H₄³⁺ as a rectangle: a two-sided bound from Temple's inequality, with the next level bounded by Sturmians

An electron moves around these fixed nuclei, with positions (x, y, z) in bohr:
  1: charge 1 at (0.84, 0.6, 0)
  2: charge 1 at (0.84, −0.6, 0)
  3: charge 1 at (−0.84, 0.6, 0)
  4: charge 1 at (−0.84, −0.6, 0)
E is the ground-state energy. In atomic units, without the constant repulsion between the nuclei, H = −∇²/2 + V, where V is the sum over the nuclei of −(charge)/(distance from the nucleus). Write Δ for ∇².
A variational calculation with many Gaussians gives E ≈ −2.6916 (computed). It guides the search, but the proof does not rely on it. The task is to bound E from both sides, without a basis set. Proved bounds are rounded outwards at each step, and the window comes from the printed bounds.

Let E₁ be the next level among states that are even in x, y and z, as the lowest one is. On these states (H − E)(H − E₁) ≥ 0, as no level lies between. For a trial state with mean ⟨H⟩ < E₁ and variance σ² = ⟨H²⟩ − ⟨H⟩², that gives
  ⟨H⟩ − σ²/(E₁ − ⟨H⟩) ≤ E ≤ ⟨H⟩ (Temple's inequality).
E₁ may be replaced by a proved lower bound that is still above ⟨H⟩, but not by a variational estimate, which is too high. So first bound E₁ from below.

Let T = (k² − ∇²)/2. By the Birman–Schwinger principle, H has as many levels below −k²/2 as −kT⁻¹V has eigenvalues above k. For one nucleus of charge Z, that operator's eigenvalues are Z/n, and its eigenfunctions are the Sturmians of shell n, which are hydrogen-like orbitals that all have the exponent k. Keep the shells n ≤ N on each nucleus, and raise its other eigenvalues to Z/(N + 1). In the inner product ⟨f|T|g⟩, that gives
  −kT⁻¹V ≤ C + F,
where the number C is the sum of Z/(N + 1) over the nuclei, and F is the sum of Z(1/n − 1/(N + 1)) times the projection on each shell that is kept. F has finite rank, so its eigenvalues are those of a small matrix of the Sturmians' overlaps. These are polynomials times exponentials, such as (1 + kR) exp(−kR) for two 1s Sturmians a distance R apart. If C plus F's second largest eigenvalue on these states is at most k, then E₁ ≥ −k²/2. Here are the smallest such k, rounded up, as shells are added:
  N | size of the matrix | C | k | F's two largest eigenvalues | −k²/2, rounded down
  1 | 1 | 2.000 | 2.01 | 0.768 and no other | −2.03
  2 | 4 | 1.333 | 1.6 | 1.441, 0.263 | −1.28
  3 | 10 | 1.000 | 1.51 | 1.816, 0.501 | −1.15
At k = 1.51, the condition was verified in interval arithmetic, which proves E₁ ≥ −1.15.

Terms that are alike share a coefficient, and are written as sums:
  Σ is over all the nuclei
  Σ_K is over the pairs (1, 2) and (3, 4), 1.2 apart
  Σ_L is over the pairs (1, 3) and (2, 4), 1.7 apart
  Σ_M is over the pairs (1, 4) and (2, 3), 2.1 apart
Inside a sum, a is the electron's distance from the first nucleus and b from the second. So |∇a| = 1 and Δa = 2/a, and c = ∇a·∇b is the cosine of the angle between the directions to the two nuclei. Also r² = x² + y² + z².

Now take ψ = P, with P a combination of Slater-like functions, so that Hψ = VP − ΔP/2. The variance is the mean square of Hψ/ψ − ⟨H⟩, the deviation of the local energy. The tables of regions show where that is large, but do not steer the search. Each round scans a fixed list of functions, with exponents and constants sized from the variational calculation, skipping any that are nearly combinations of those in use. Of the candidates that do not raise ⟨H⟩ too far, it keeps the one that gives the least σ². The others shown are sampled afterwards, favouring a low σ² or ⟨H⟩ but leaving out near-ties with the one kept. These rounds are only computed, and the last state is then treated rigorously.

Using the computed E, draw an exponent at random near 0.9√(−2E), and round it. Start with equal orbitals on all the nuclei, P = Σ(exp(−2.1a)).
Then ⟨H⟩ ≈ −2.51 and σ² ≈ 2.4. Temple's correction is about 2.4/1.4 ≈ 1.7.

Round 1. The variance comes from these regions:
  region | probability | share of σ² | mean deviation there
  within 0.5 of a nucleus | 30% | 87% | 1.2
  in between | 69% | 13% | −0.5
  over 2 from every nucleus | 1% | under 0.5% | −0.25
Some of the candidates have these Laplacians:
  f = Σ_M(ab exp(−1.5a − 1.5b)), Δf = Σ_M((2a/b + 2b/a − 6a − 6b + 2c + 4.5ab − 3ac − 3bc + 4.5abc) exp(−1.5a − 1.5b)).
  f = Σ_L(exp(−2.1a − 1.05b) + exp(−1.05a − 2.1b)), Δf = Σ_L((−4.2/a − 2.1/b + 1.1025(5 + 4c)) exp(−2.1a − 1.05b) + (−2.1/a − 4.2/b + 1.1025(5 + 4c)) exp(−1.05a − 2.1b)).
  f = Σ(a² exp(−3a)), Δf = Σ((6 − 18a + 9a²) exp(−3a)).
  f = Σ_M((a − b) exp(−2.1a) + (b − a) exp(−2.1b)), Δf = Σ_M((2/a − 4.2(a − b)/a − 2/b + 4.2(c − 1) + 4.41(a − b)) exp(−2.1a) + (−2/a + 2/b − 4.2(b − a)/b + 4.2(c − 1) + 4.41(b − a)) exp(−2.1b)).
  f = Σ_K((a² − b²) exp(−6a) + (b² − a²) exp(−6b)), Δf = Σ_K((−36a + 12b²/a + 36a² − 36b² + 24bc) exp(−6a) + (12a²/b − 36b − 36a² + 24ac + 36b²) exp(−6b)).
  f = Σ_M(exp(−0.42a − 1.68b) + exp(−1.68a − 0.42b)), Δf = Σ_M((−0.84/a − 3.36/b + 0.1764(17 + 8c)) exp(−0.42a − 1.68b) + (−3.36/a − 0.84/b + 0.1764(17 + 8c)) exp(−1.68a − 0.42b)).
With the coefficients that minimize σ² for each of the 86 candidates, the results include:
  function | its coefficient | ⟨H⟩ | σ²
  Σ_M(ab exp(−1.5a − 1.5b)) | 7.4 | −2.679 | 0.0740
  Σ_L(exp(−2.1a − 1.05b) + exp(−1.05a − 2.1b)) | 1.9 | −2.541 | 2.29
  Σ(a² exp(−3a)) | 2.7 | −2.631 | 0.278
  Σ_M((a − b) exp(−2.1a) + (b − a) exp(−2.1b)) | 0.30 | −2.686 | 0.0515
  Σ_K((a² − b²) exp(−6a) + (b² − a²) exp(−6b)) | 0.18 | −2.576 | 0.699
  Σ_M(exp(−0.42a − 1.68b) + exp(−1.68a − 0.42b)) | −6.6 | −2.683 | 0.0334
Keep Σ_M(exp(−0.42a − 1.68b) + exp(−1.68a − 0.42b)). Rounded, P = Σ(exp(−2.1a)) − 7 Σ_M(exp(−0.42a − 1.68b) + exp(−1.68a − 0.42b)).
Then ⟨H⟩ ≈ −2.684 and σ² ≈ 0.034. Temple's correction is about 0.034/1.5 ≈ 0.023.

Round 2. The variance comes from these regions:
  region | probability | share of σ² | mean deviation there
  within 0.5 of a nucleus | 21% | 48% | 0.07
  in between | 78% | 52% | −0.02
  over 2 from every nucleus | 1% | under 0.5% | 0.001
Some of the candidates have these Laplacians:
  f = Σ_M((a + b)² exp(−1.05a − 1.05b)), Δf = Σ_M((4(a + b)/a − 2.1(a + b)²/a + 4(a + b)/b − 2.1(a + b)²/b + 4(1 + c) − 8.4(1 + c)(a + b) + 2.205(1 + c)(a + b)²) exp(−1.05a − 1.05b)).
  f = Σ(a exp(−2.1a)), Δf = Σ((2/a − 8.4 + 4.41a) exp(−2.1a)).
  f = Σ_L(ab exp(−1.05a − 1.05b)), Δf = Σ_L((2a/b + 2b/a − 2.1a(2 + c) − 2.1b(2 + c) + 2c + 2.205ab(1 + c)) exp(−1.05a − 1.05b)).
  f = Σ_K(ab exp(−1.5a − 1.5b)), Δf = Σ_K((2a/b + 2b/a − 6a − 6b + 2c + 4.5ab − 3ac − 3bc + 4.5abc) exp(−1.5a − 1.5b)).
  f = Σ(exp(−2.1a)/(3 + a)), Δf = Σ((−4.2/(a(3 + a)) + 4.41/(3 + a) − 2/(a(3 + a)²) + 4.2/(3 + a)² + 2/(3 + a)³) exp(−2.1a)).
With the coefficients that minimize σ² for each of the 85 candidates, the results include:
  function | its coefficient | ⟨H⟩ | σ²
  Σ_M(exp(−2.1b)/(1 + a) + exp(−2.1a)/(1 + b)) | −13 | −2.6904 | 0.00496
  Σ_K(exp(−2.1b)/(1 + a) + exp(−2.1a)/(1 + b)) | 0.49 | −2.6836 | 0.0323
  Σ_M((a + b)² exp(−1.05a − 1.05b)) | −0.27 | −2.6867 | 0.0182
  Σ(a exp(−2.1a)) | −3.0 | −2.6901 | 0.00786
  Σ_L(ab exp(−1.05a − 1.05b)) | −1.1 | −2.6863 | 0.0197
  Σ_K(ab exp(−1.5a − 1.5b)) | −49 | −2.6908 | 0.00690
  Σ(exp(−2.1a)/(3 + a)) | −3.4 | −2.6906 | 0.00915
Keep Σ_M(exp(−2.1b)/(1 + a) + exp(−2.1a)/(1 + b)). Rounded, P = Σ(exp(−2.1a)) + 19 Σ_M(exp(−0.42a − 1.68b) + exp(−1.68a − 0.42b)) − 13 Σ_M(exp(−2.1b)/(1 + a) + exp(−2.1a)/(1 + b)).
Then ⟨H⟩ ≈ −2.6904 and σ² ≈ 0.0051. Temple's correction is about 0.0051/1.5 ≈ 0.0034.

Round 3. The variance comes from these regions:
  region | probability | share of σ² | mean deviation there
  within 0.5 of a nucleus | 20% | 36% | within ±0.005
  in between | 79% | 62% | within ±0.005
  over 2 from every nucleus | 1% | 2% | 0.10
Some of the candidates have these Laplacians:
  f = Σ_M(exp(−3a − 3b)), Δf = Σ_M((−6/a − 6/b + 18 + 18c) exp(−3a − 3b)).
  f = Σ_K((a − b)² exp(−1.05a − 1.05b)), Δf = Σ_K((4(a − b)/a − 2.1(a − b)²/a − 4(a − b)/b − 2.1(a − b)²/b + 4(1 − c) + 2.205(1 + c)(a − b)²) exp(−1.05a − 1.05b)).
  f = Σ_K(exp(−1.05a − 1.05b)), Δf = Σ_K((−2.1/a − 2.1/b + 2.205(1 + c)) exp(−1.05a − 1.05b)).
  f = Σ_K((a + b)² exp(−1.05a − 1.05b)), Δf = Σ_K((4(a + b)/a − 2.1(a + b)²/a + 4(a + b)/b − 2.1(a + b)²/b + 4(1 + c) − 8.4(1 + c)(a + b) + 2.205(1 + c)(a + b)²) exp(−1.05a − 1.05b)).
  f = Σ_K(b exp(−2.1a) + a exp(−2.1b)), Δf = Σ_K((2/b − 4.2b/a + 4.41b − 4.2c) exp(−2.1a) + (2/a − 4.2a/b + 4.41a − 4.2c) exp(−2.1b)).
With the coefficients that minimize σ² for each of the 83 candidates, the results include:
  function | its coefficient | ⟨H⟩ | σ²
  Σ_M(exp(−3a − 3b)) | −36 | −2.69043 | 0.00482
  Σ_K((a − b)² exp(−1.05a − 1.05b)) | −0.75 | −2.69137 | 9.96×10⁻⁴
  Σ_K(exp(−1.05a − 1.05b)) | 2.8 | −2.69138 | 0.00113
  Σ_L(exp(−2.1a − 1.05b) + exp(−1.05a − 2.1b)) | −3.4 | −2.69073 | 0.00372
  Σ_K((a + b)² exp(−1.05a − 1.05b)) | −0.13 | −2.69085 | 0.00350
  Σ_K(b exp(−2.1a) + a exp(−2.1b)) | −0.22 | −2.69141 | 0.00128
Keep Σ_K((a − b)² exp(−1.05a − 1.05b)). Rounded, P = Σ(exp(−2.1a)) + 8.5 Σ_M(exp(−0.42a − 1.68b) + exp(−1.68a − 0.42b)) − 5.9 Σ_M(exp(−2.1b)/(1 + a) + exp(−2.1a)/(1 + b)) − 0.75 Σ_K((a − b)² exp(−1.05a − 1.05b)).
Then ⟨H⟩ ≈ −2.69138 and σ² ≈ 0.0010. Temple's correction is about 0.0010/1.5 ≈ 6.7×10⁻⁴.
One more round finds a smaller σ², but it is below the search's preset floor on σ², so that state is not kept, and the search stops.

For the last state kept, integration with interval arithmetic on boxes, with separate bounds at the nuclei and far away, gives −2.691428 ≤ ⟨H⟩ ≤ −2.691323 and σ² ≤ 0.00101. Temple's correction is at most 0.00101/1.54 ≤ 6.56×10⁻⁴, which proves −2.692084 ≤ E ≤ −2.691323, a window of 7.6×10⁻⁴.